Boundary terms in a cluster bound for the spinless t–V model on a chain with pentagons and four sites per cell at n = 1/2

Spinless fermions move on an infinite one-dimensional lattice with sites A, B, C and D in each cell. Each cell's bonds, with the far end's cell offset in brackets, are of three types:
  α: A–C, B–D
  β: B–C, C–B(1)
  γ: A–A(1), D–D(1)
Each site has three bonds.

  H = Σ_bonds [−t T_ij + V q_i q_j],

with T_ij = c†_i c_j + h.c. and q_i = n_i − ½. Here t = 1 and V = 1. There are n = 1/2 fermions per site, or 2 per cell, and e is the ground-state energy per site.

Take the cluster A0 B0 C0 A1 B1 C1 D1 B2, with sites numbered 1 to 8 in that order. Sites are named by position, so B1 is site B of cell 1. Which equalities between the means of equivalent operators raise its lower bound on e most, once the weights of H's own terms are optimized?

Bounds are rounded outwards (lower ones down, upper ones up). Gaps and percentages come from the printed numbers.

Averaging a ground state over the lattice's symmetries keeps its energy and gives equivalent terms equal means. The equivalent sites are A ~ D and B ~ C. So if a cluster operator h has the same total coefficient, for each type of term, as one cell of H − μ Σ q_i, then 4e = ⟨h⟩, which is at least the lowest level λ of h over all sectors of particle number. Each bound has its own best μ, and a cluster's means refer to a mixture of the lowest states of h with the right density. The cluster has the bonds α 13 46 57, β 23 35 56 68, γ 14. Equal weights give
  h = −(2/3)(T_13 + T_46 + T_57) − 0.5(T_23 + T_35 + T_56 + T_68) − 2 T_14 + (2/3)(q_1 q_3 + q_4 q_6 + q_5 q_7) + 0.5(q_2 q_3 + q_3 q_5 + q_5 q_6 + q_6 q_8) + 2 q_1 q_4 − μ[(2/3)(q_1 + q_4 + q_7) + 0.4(q_2 + q_3 + q_5 + q_6 + q_8)],
and e ≥ −1.2250 at μ ≈ 0.02. The largest sector has 70 states. Some of the means that should agree are (uncertified)
  T_13 0.205, T_57 0.894;
  q_1 q_3 −0.027, q_5 q_7 −0.209;
  T_23 0.921, T_35 0.298;
  q_2 q_3 −0.218, q_3 q_5 −0.044.
The optimized weights, at μ = −0.43, round to
  h = −2(T_13 + T_46)/2 − 0.58(T_23 + T_68)/2 − 1.42(T_35 + T_56)/2 − 2 T_14 + 2(q_1 q_3 + q_4 q_6)/2 + 0.56(q_2 q_3 + q_6 q_8)/2 + 1.44(q_3 q_5 + q_5 q_6)/2 + 2 q_1 q_4 + 0.86(q_1 + q_4)/2 − 0.1(q_2 + q_8)/2 + 0.5(q_3 + q_6)/2 + 0.46 q_5.
With 0, 1, 2, … fermions the lowest levels are about 0.64, −2.85, −3.88, −4.389, −4.390, −4.390, −4.08, −1.90, 2.36. The proved minimum gives e ≥ −4.3905/4 ≥ −1.0977. A separate certificate, not shown, has less rounded coefficients, and its own minimum over all particle numbers gives −1.0975.

Upper bounds come from trial states. Uncorrelated sites, filled at random, have energy 0. A Hartree–Fock state with about equal densities on equivalent sites gives e ≤ −0.8382. Matrix-product states of bond dimension 16, 40 and 100 give e ≤ −0.8315, −0.8462 and −0.8477. A gap is the distance from a lower bound to −0.8477, relative to the energy 0.8477 gained over the uncorrelated sites.

If operators F and G are equivalent in the lattice, a multiple of F − G may be added to h, and the best one forces ⟨F⟩ = ⟨G⟩. Below, operators are averaged over the permutations generated by (1 4)(2 8)(3 6). For the five types of operator whose means disagree most, among simple ones on up to three orbitals, imposing just the most violated relation gives
  T_16 − T_27, with mean 0.541: e ≥ −1.0891;
  T_12 − T_15, with mean 0.239: e ≥ −1.0758;
  q_2 T_37 − q_3 T_45, with mean 0.151: e ≥ −1.0897;
  q_1 q_6 − q_2 q_7, with mean 0.134: e ≥ −1.0936;
  T_25 − T_36, with mean 0.116: e ≥ −1.0957.
Each step below makes such trials and keeps the best, reoptimizing all coefficients. An arrow is a translation, and ~ another symmetry.
step | F | G | their sites | ⟨F⟩, ⟨G⟩ before | both after | lower bound | its rise as a share of the starting gap
1 | T_12 | T_15 | A0 B0 ~ A0 B1 | 0.082, −0.157 | −0.045 | −1.0758 | 8.7%
2 | T_25 | T_36 | B0 B1 ~ C0 C1 | 0.138, −0.135 | −0.004 | −1.0679 | 3.2%
3 | T_16 | T_27 | A0 C1 ~ B0 D1 | −0.032, −0.342 | −0.038 | −1.0643 | 1.4%
4 | q_1 q_6 | q_2 q_7 | A0 C1 ~ B0 D1 | 0.016, −0.061 | 0.013 | −1.0635 | 0.3%
5 | q_3 T_15 | q_3 T_12 | C0 A0 B1 ~ C0 A0 B0 | −0.041, −0.063 | −0.050 | −1.0624 | 0.4%
6 | q_1 q_2 | q_1 q_5 | A0 B0 ~ A0 B1 | 0.010, −0.001 | −0.0004 | −1.0615 | 0.4%
7 | T_37 | T_12 | C0 D1 ~ A0 B0 | 0.011, −0.033 | −0.026 | −1.0609 | 0.2%
8 | q_3 T_45 | q_2 T_37 | C0 A1 B1 ~ B0 C0 D1 | 0.016, 0.004 | 0.014 | −1.0607 | 0.1%
9 | q_2 T_36 | q_3 T_58 | B0 C0 C1 ~ C0 B1 B2 | 0.098, 0.091 | 0.095 | −1.0607 | 0%

Optimizing the weights of H's terms imposes 7 relations and gives −1.0975. Whole families add to that:
family | more relations | lower bound | share of that gap closed
+ T_ij | 4 | −1.0639 | 13%
+ q_k T_ij | 30 | −1.0716 | 10%
+ q_i q_j | 4 | −1.0928 | 1.9%
+ q_k q_i q_j | 10 | −1.0936 | 1.6%
+ the families on up to two orbitals together | 8 | −1.0621 | 14%
+ the families on up to three orbitals together | 48 | −1.0598 | 15%
The single families' largest mismatches at the optimized weights are T_16 −0.014 against T_27 −0.555; q_2 T_37 0.147 against q_3 T_45 −0.004; q_1 q_6 0.019 against q_2 q_7 −0.115; q_3 q_5 q_7 0.004 against q_1 q_3 q_5 −0.006.
The last row took 0.9 s from a warm start, and the nine chosen relations reach 98% of its gain over their starting point.

The gap 0.2121 of the best bound splits among the terms of H by the difference of their uncertified means:
term | coefficient per site | mean in the bound | in the best trial state | part of the gap
T_ij on α bonds | −0.5 | 0.1582 | 0.3952 | −0.119
q_i q_j on α bonds | 0.5 | −0.0198 | −0.0635 | −0.022
T_ij on β bonds | −0.5 | 0.6407 | 0.5205 | 0.060
q_i q_j on β bonds | 0.5 | −0.1268 | −0.0912 | 0.018
T_ij on γ bonds | −0.5 | 0.9473 | 0.5299 | 0.209
q_i q_j on γ bonds | 0.5 | −0.2267 | −0.0953 | 0.066

Result: −1.0598 ≤ e ≤ −0.8477, a gap of 25%. The lower bound comes from adding the families on up to three orbitals together, by a separate certificate that is not shown. The best mean-field energy found, −0.8382, is too high by 0.0095 to 0.2216.